A two-dimensional exciton moving across a magnetic field

An electron and a hole with mass ratio m_h/m_e = 7 have pseudomomentum K = 2 across a field B = 1, which puts their guiding centres K/B = 2 apart. In units with reduced mass and Coulomb coupling 1, their relative motion has H = ½(p + A)² + (7/128)(x − 2)² + (7/128)y² − 1/r, with A = (−0.375y, 0.375x). Enclose E, the lowest level, in the 2D continuum.

Bounds, including intermediate ones, are rounded outwards (lower ones down, upper ones up), and each ε up to which W ≥ 0 is proved is rounded down. Gaps and percentages come from the printed numbers.

Expanded, H = H₀ − 1/r with H₀ = ½p² + 0.125r² − (7/32)x + 0.375L_z + 7/32. Its normal modes have Ω⁴ − 0.78125Ω² + 0.01196 = 0, or Ω = 0.125 and 0.875. So its spectrum starts at E₀ = 0.5.

By the diamagnetic inequality, 0.4965(p + A)² − 1/r ≥ −2/0.993. The rest of H is at least 0.027, so E ≥ −1.988. Giving 0.185p² to the attraction puts its level n = 1/2 at −2/0.37. Then H₀ − 0.185p² has Ω⁴ − 0.59625Ω² + 2.848e-4 = 0, or Ω = 0.02186 and 0.7719; and a classical minimum of −259/384, so it's at least −0.278. Together, E ≥ −5.684. From above, the trial function e^(−λr) with n, m = 1/2, 0 has ⟨H⟩ = 0.5λ² − 2λ + 7/32 + 0.1875/λ², and λ = 2 gives E ≤ −1.734.

To prove E ≥ ε, show that H − ε has no negative eigenvalue. For a share t of the kinetic energy, write H − ε = [t(p² + λ²)/2 − 1/r] + W. The bracket is diagonal in the Sturmians, which are Coulomb functions with the common exponent λ and ⟨1/r⟩ = 1. Its entries are tλn − 1, with n = radial nodes + |m| + ½, so only the first few are negative. If W ≥ 0, then W ≥ WP(PWP)⁻¹PW for any projector P (Aronszajn), and with P on a few Sturmians that leaves a finite matrix. For one function φ, with w = ⟨s, Wφ⟩ on each Sturmian s, the determinant changes sign, so that one negative eigenvalue is lifted, if ⟨φ, Wφ⟩ + Σw²/(tλn − 1) < 0. Sturmians left out of a table have w = 0.

Take t = 0.39, λ = 2.2 and ε = −1.807. Then H₀ − 0.195p² has Ω⁴ − 0.58625Ω² + 1.41016e-4 = 0, or Ω = 0.0155125 and 0.765512; and a classical minimum of −1.01028, so it's at least −0.61977. That is at least ε + tλ²/2 = −0.8632, so W ≥ 0. For the single Sturmian φ with n, m = 1/2, 0, which L_z annihilates,
  Wφ = [0.671/r − 0.39425 + 0.125r² − (7/32)x]φ.
The table has each operator's element between s and φ at λ = 1. By scaling, w is their sum with the weights −0.39425/2.2 ≈ −0.179205, 0.125/2.2³ ≈ 0.0117393 and −0.21875/2.2² ≈ −0.0451963, plus 0.671 for s = φ.
s (n, m) | overlap | r² | x | w | tλn − 1 | w²/(tλn − 1)
1/2, 0 | 1/2 | 3/4 | 0 | 0.59020 | −0.571 | −0.61005
3/2, 0 | −1/2 | −9/4 | 0 | 0.063189 | 0.287 | 0.013912
3/2, 1 | 0 | 0 | 3√2/8 | −0.023969 | 0.287 | 0.00200
3/2, −1 | 0 | 0 | 3√2/8 | −0.023969 | 0.287 | 0.00200
5/2, 0 | 0 | 9/4 | 0 | 0.026413 | 1.145 | 6.09e-4
5/2, 1 | 0 | 0 | −√6/8 | 0.013838 | 1.145 | 1.67e-4
5/2, −1 | 0 | 0 | −√6/8 | 0.013838 | 1.145 | 1.67e-4
7/2, 0 | 0 | −3/4 | 0 | −0.0088045 | 2.003 | 3.87e-5
The last column and ⟨φ, Wφ⟩ = 0.59020 add up to −9.6e-4 < 0. That lifts the bracket's only negative entry, so E ≥ −1.807.

A mixture φ = Σ c·s does better, at t = 0.38, λ = 2.5 and ε = −1.76. Then H₀ − 0.19p² has Ω⁴ − 0.59125Ω² + 2.066e-4 = 0, or Ω = 0.01870 and 0.7687; and a classical minimum of −1197/1472, so it's at least −0.41948. That covers ε + tλ²/2 = −0.5725. With ⟨X⟩ for ⟨s, Xφ⟩ at λ = 2.5,
  w = ⟨s, Wφ⟩ = 1.55·n·c − 1.14625⟨1⟩ + 0.125⟨r²⟩ − 0.21875⟨x⟩, as L_z annihilates φ.
s (n, m) | c | ⟨1⟩ | ⟨r²⟩ | ⟨x⟩ | w | tλn − 1 | w²/(tλn − 1)
1/2, 0 | 10 | 2.200 | 0.6240 | 0 | 5.306 | −0.525 | −53.63
3/2, 0 | −1 | −2.600 | −2.064 | 0 | 0.3973 | 0.425 | 0.37
3/2, 1 | 0 | 0 | 0 | 1.103 | −0.2413 | 0.425 | 0.14
3/2, −1 | 0 | 0 | 0 | 1.103 | −0.2413 | 0.425 | 0.14
5/2, 0 | 0 | 0.4000 | 2.448 | 0 | −0.1525 | 1.375 | 0.017
5/2, 1 | 0 | 0 | 0 | −0.8328 | 0.1822 | 1.375 | 0.024
5/2, −1 | 0 | 0 | 0 | −0.8328 | 0.1822 | 1.375 | 0.024
7/2, 0 | 0 | 0 | −1.200 | 0 | −0.1500 | 2.325 | 0.0097
7/2, 1 | 0 | 0 | 0 | 0.1386 | −0.03032 | 2.325 | 4.0e-4
7/2, −1 | 0 | 0 | 0 | 0.1386 | −0.03032 | 2.325 | 4.0e-4
9/2, 0 | 0 | 0 | 0.1920 | 0 | 0.02400 | 3.275 | 1.8e-4
Here Σ cw = 52.66 and the last column sums to −52.90. Their total is negative, so E ≥ −1.76.

Now P takes all Sturmians with n ≤ N. The upper bound is Rayleigh–Ritz's in the same shells, with its own λ, and both are checked in interval arithmetic.
N | functions | λ | t | lower | upper | gap/binding | seconds, given λ
1/2 | 1 | 2.1 | 0.39 | −1.773 | −1.7343 | 0.017 | 0.01
3/2 | 4 | 1.8 | 0.4 | −1.7409 | −1.73953 | 6.1e-4 | 0.01
5/2 | 9 | 2 | 0.4 | −1.73990 | −1.739683 | 9.7e-5 | 0.01
9/2 | 25 | 2.5 | 0.38 | −1.7397380 | −1.7397360 | 8.9e-7 | 0.02
The binding energy obeys 2.2397360 ≤ E₀ − E ≤ 2.2397380, and relative gaps use its lower end. The earlier lower bounds fall short of the best upper one by 11% (diamagnetic inequality), 176% (shared kinetic energy), 3.0% (one-function projection) and 0.90% (mixture).

Perturbation theory from −2 adds 17/64 at first order, and −0.002426 (|m| = 0) and −0.003925 (|m| = 1) at second order. Its total, −1.740726, is below the best lower bound by 0.044% of the binding energy.

At N = 5/2 and λ = 2, a small t leaves more Sturmians with tλn < 1, and a large t makes W ≥ 0 fail sooner:
t | 1/(tλ) | W ≥ 0 is proved up to ε = | lower
0.04 | 12.5 | 0.397 | none found
0.1 | 5.00 | 0.237 | none found
0.2 | 2.50 | −0.057 | −1.74063
0.4 | 1.25 | −1.726 | −1.73990
0.41 | 1.22 | −2.271 | −2.271

The best Ritz function's moments (uncertified), with the first trial's in brackets, are ⟨1/r⟩ ≈ 4.07 (4.00), ⟨x²⟩ ≈ 0.176 (0.188), ⟨y²⟩ ≈ 0.173 (0.188), ⟨x⟩ ≈ 0.0306 (0) and ⟨L_z⟩ ≈ −4.66e-4 (0). The weights of abs(m) = 0, 1 and 2 are 0.99853, 0.00146 and 4.2e-6.

Varying m_h/m_e, which leaves E₀ the same:
m_h/m_e | binding at least | at most
1.25 | 1.9783 | 1.9784
2 | 2.0244 | 2.0245
5 | 2.1827 | 2.1828
7 | 2.2397 | 2.2398

The lowest level of H + gx is concave in g, and its slope is the mean ⟨x⟩. So the chords between lower bounds at ±g and E ≤ −1.7397360 enclose that mean.
g | lower at g | lower at −g | mean ≥ | ≤
0.07 | −1.7379433 | −1.7422396 | 0.025 | 0.036
0.007 | −1.7395271 | −1.7399560 | 0.0298 | 0.0315
0.0007 | −1.7397166 | −1.7397595 | 0.0277 | 0.0336
The exciton's velocity is dE/dK = 7/64·(2 − ⟨x⟩), so 0.21530 ≤ dE/dK ≤ 0.21550, against 7/32 without the field.